An exciton in a spherical nanocrystal with an ionized donor

An electron (1) and a hole (2) have the mass ratio m₂/m₁ = 1. In excitonic units, without image forces, H = −0.25∇₁² − 0.25∇₂² − 1/r₁ + 1/r₂ − 1/r₁₂, in the continuum ball r < 1.5, with ψ = 0 at its wall. Enclose E, the lowest L = 0 level.

Bounds are rounded outwards (lower ones, floors and orbital energies down, and upper ones and Ritz values up). Gaps and differences come from the printed numbers.

With T₁ and T₂ the kinetic terms, 0.3T₁ + 0.3T₂ − 1/r₁₂ is hydrogen-like with 1/μ = 0.3, so it's at least −μ/2 ≥ −1.667. The rest, with 0.7T₁ and 0.7T₂, has independent particles. Their orbitals, bounded by local energies and named as in hydrogen, put floors under the first levels. The last column is an estimate from above, from the largest basis below.
level | orbitals | their energies | floor | Ritz value
1 | 1s 1s | −1.398, 2.184 | −0.881 | 0.373
2 | 2p 2p | 0.264, 2.754 | 1.351 | 2.923
3 | 2s 1s | 0.902, 2.184 | 1.419 | 3.667
4 | 1s 2s | −1.398, 4.986 | 1.921 | 4.121
5 | 3d 3d | 1.470, 3.653 | 3.456 | 6.034
Given a floor ρ under level 2, Temple's inequality is E ≥ ⟨H⟩ − variance/(ρ − ⟨H⟩) for ⟨H⟩ < ρ. Lehmann's method optimizes it, and can use any later floor that exceeds the previous level's Ritz value, as at level 2.

Let x₁, x₂ and x₁₂ be the distances in units of the radius. Trial functions are (1 − x₁)(1 − x₂) times a polynomial Q in them.
Q = 1 has, in the unit ball, ⟨−½∇₁²⟩ = 5, ⟨−½∇₂²⟩ = 5, ⟨1/x₁⟩ = 5/2, ⟨1/x₂⟩ = 5/2 and ⟨1/x₁₂⟩ = 25/14. In H these count 2/9, 2/9, −2/3, 2/3 and −2/3 times. So ⟨H⟩ ≈ 1.1111 + 1.1111 − 1.6667 + 1.6667 − 1.1905, and E ≤ 1.032. With variance 4.603, Temple subtracts 4.603/0.3193: E ≥ −13.4, which is weaker than level 1's floor.
Q = 2 − x₁ + x₂ − x₁₂ has ⟨−½∇₁²⟩ = 30261/5086, ⟨−½∇₂²⟩ = 26235/5086, ⟨1/x₁⟩ = 7826/2543, ⟨1/x₂⟩ = 5990/2543 and ⟨1/x₁₂⟩ = 5476/2543. So ⟨H⟩ ≈ 1.3222 + 1.1463 − 2.0516 + 1.5703 − 1.4356, and E ≤ 0.552. With variance 2.347, Temple subtracts 2.347/0.7994: E ≥ −2.39, which is weaker than level 1's floor.
Q = 6 − 10x₁ + 12x₂ − 6x₁₂ + 7x₁² − 5x₁x₂ − 4x₂² + x₁x₁₂ − 3x₂x₁₂ + 3x₁₂² has ⟨−½∇₁²⟩ ≈ 7.49493, ⟨−½∇₂²⟩ ≈ 5.37008, ⟨1/x₁⟩ = 815927/224748, ⟨1/x₂⟩ = 493381/224748 and ⟨1/x₁₂⟩ ≈ 2.26668. So ⟨H⟩ ≈ 1.66554 + 1.19335 − 2.42027 + 1.46351 − 1.51112, and E ≤ 0.392. With variance 0.5465, Temple subtracts 0.5465/0.9600: E ≥ −0.179.

All Q up to a given degree, with gaps relative to ⟨1/r₁₂⟩ ≈ 1.51:
degree | functions | level whose floor is used | Lehmann lower | Ritz upper | relative gap | seconds, given the integrals
0 | 1 | 2 | −14 | 1.04 | 10 | 0.007
1 | 4 | 2 | −1.9 | 0.52 | 1.6 | 0.007
2 | 10 | 2 | −0.01 | 0.389 | 0.26 | 0.007
3 | 20 | 2 | 0.327 | 0.3740 | 0.031 | 0.006
4 | 35 | 2 | 0.3678 | 0.37268 | 0.0032 | 0.008
5 | 56 | 2 | 0.37192 | 0.372591 | 4.4e-4 | 0.009
7 | 120 | 2 | 0.372536 | 0.3725807 | 3.0e-5 | 0.01
9 | 220 | 2 | 0.3725738 | 0.3725803 | 4.3e-6 | 0.04
The first of these printed bounds to beat the floor −0.881 is at degree 2.

At degree 5, keeping only some powers of x₁₂, with the best Ritz value standing for E:
powers | functions | Lehmann | Ritz | E − Lehmann | Ritz − E
0 only | 21 | −0.24 | 0.472 | 0.61 | 0.099
0, 2, 4 | 34 | −0.16 | 0.395 | 0.53 | 0.022
0, 1 | 36 | 0.17 | 0.383 | 0.20 | 0.010

The best function's kinetic energies are 1.688 and 1.191, and the central charge contributes −2.452 and 1.458 (uncertified). As the radius varies:
radius | lower | upper
0.9 | 3.50005 | 3.50006
1.2 | 1.31966 | 1.31967
1.5 | 0.37257 | 0.37259
1.8 | −0.11012 | −0.11009
So E changes sign between 1.5 and 1.8.